Spectral gap of a quantum graph with twelve vertices and 20 wires

The wires are CD, FG, GH of length 1; AD, BC, FH, GK, HK of length 2; AJ, BE, DG, IJ of length 3; AB, AC, BJ, CF, EJ, EL, FI, IK of length 4. The Hamiltonian is −d²/dx², with ψ continuous and outgoing slopes that add up to zero at each vertex, so λ₁ = 0. Bound the gap λ₂. Does deleting a wire raise it or lower it?

Bounds are rounded outwards (lower ones down, upper ones up). Percentages and ratios come from the printed bounds.

Cutting EL disconnects the graph, so rearrangement compares it only with an interval of the same length 57 (Nicaise): λ₂ ≥ π²/3249 ≥ 0.00303.

From above, take ψ linear on each wire, with A = 1, B = 3, C = 0, D = −1, E = 8, F = −5, G = −5, H = −6, I = −4, J = 2, K = −6, L = 12.

wire | ℓ | ∫ψ′² | ∫ψ | ∫ψ²
AB | 4 | 1 | 8 | 52/3
AC | 4 | 1/4 | 2 | 4/3
AD | 2 | 2 | 0 | 2/3
AJ | 3 | 1/3 | 9/2 | 7
BC | 2 | 9/2 | 3 | 6
BE | 3 | 25/3 | 33/2 | 97
BJ | 4 | 1/4 | 10 | 76/3
CD | 1 | 1 | −1/2 | 1/3
CF | 4 | 25/4 | −10 | 100/3
DG | 3 | 16/3 | −9 | 31
EJ | 4 | 9 | 20 | 112
EL | 4 | 4 | 40 | 1216/3
FG | 1 | 0 | −5 | 25
FH | 2 | 1/2 | −11 | 182/3
FI | 4 | 1/4 | −18 | 244/3
GH | 1 | 1 | −11/2 | 91/3
GK | 2 | 1/2 | −11 | 182/3
HK | 2 | 0 | −12 | 72
IJ | 3 | 12 | −3 | 12
IK | 4 | 1 | −20 | 304/3
all | 57 | 115/2 | −1 | 1180

With its mean removed, λ₂ ≤ (115/2)/(1180 − (−1)²/57) = 6555/134518 ≤ 0.04873.

On all such functions, ∫ψ′² − 0.045∫ψ² has the diagonal (1.138, 1.138, 1.835, 1.743, 0.6683, 1.835, 2.728, 1.925, 0.6683, 0.9567, 1.13, 0.19) and the off-diagonals −1.0075 for ℓ = 1, −0.515 for ℓ = 2, −0.3558 for ℓ = 3 and −0.28 for ℓ = 4. Of its pivots 1.14, 1.07, 1.45, 0.495, 0.440, 1.63, 1.51, 0.480, 0.427, −5.95, 0.511, 0.023, one is negative, so these functions' gap exceeds 0.045. The rest of a general ψ vanishes at the vertices, adds its energy without a cross term, and costs at least π²/16. By Cauchy–Schwarz, 1/λ₂ ≤ 1/0.045 + 16/π², so λ₂ ≥ 0.04194. Dividing the wires into equal elements, the same two arguments give:

length | nodes | lower | upper | width/upper | time
1 | 49 | 0.04568 | 0.04590 | 0.48% | 3 ms
1/2 | 106 | 0.045712 | 0.045766 | 0.12% | 9 ms
1/4 | 220 | 0.045719 | 0.045734 | 0.033% | 30 ms
1/8 | 448 | 0.0457216 | 0.0457251 | 0.0077% | 0.2 s

On a wire of length ℓ, a solution of energy k² is fixed by its end values, which allows an exact count. The number of levels below k² is Σ⌊kℓ/π⌋ plus the number of negative Gaussian pivots of the vertex matrix with diagonal Σ cot kℓ and off-diagonals −1/sin kℓ.

Here every kℓ is below π, so only the pivots count.

k | pivots, A to L | count
0.21382 | 5.27, 4.94, 6.68, 2.17, 1.93, 7.44, 6.56, 1.56, 1.27, −83.2, 2.08, 0.00014 | 1
0.21383 | 5.27, 4.94, 6.68, 2.17, 1.93, 7.44, 6.56, 1.56, 1.27, −83.5, 2.08, −4.1×10⁻⁵ | 2

The count alone gives 0.0457189 ≤ λ₂ ≤ 0.0457233, and its lower bound is 15 times the first one. The elements' best lower bound is sharper, so in all 0.0457216 ≤ λ₂ ≤ 0.0457233.

Deleting a wire removes both a connection and some length. The same count is repeated for each wire that lies on a loop.

deleted | trial ψ at its vertices | new λ₂ ≥ | new λ₂ ≤ | change of midpoint
EJ | 8, 2 | 0.037755 | 0.037756 | −17%
IJ | −4, 2 | 0.027392 | 0.027393 | −40%
BE | 3, 8 | 0.032596 | 0.032597 | −29%
CF | 0, −5 | 0.039054 | 0.039055 | −15%
DG | −1, −5 | 0.035946 | 0.035948 | −21%
BC | 3, 0 | 0.035128 | 0.035130 | −23%
AB | 1, 3 | 0.044883 | 0.044884 | −1.8%
AD | 1, −1 | 0.042214 | 0.042215 | −7.7%
IK | −4, −6 | 0.046502 | 0.046504 | +1.7%
AC | 1, 0 | 0.045306 | 0.045307 | −0.91%
AJ | 1, 2 | 0.044739 | 0.044740 | −2.1%
BJ | 3, 2 | 0.046581 | 0.046582 | +1.9%
CD | 0, −1 | 0.044330 | 0.044331 | −3.0%
FH | −5, −6 | 0.047774 | 0.047776 | +4.5%
FI | −5, −4 | 0.047304 | 0.047305 | +3.5%
GH | −5, −6 | 0.046434 | 0.046435 | +1.6%
GK | −5, −6 | 0.047861 | 0.047862 | +4.7%
FG | −5, −5 | 0.046683 | 0.046684 | +2.1%
HK | −6, −6 | 0.048301 | 0.048302 | +5.6%

Among these, the largest rise is 5.6%, for HK, and the largest fall is 40%, for IJ.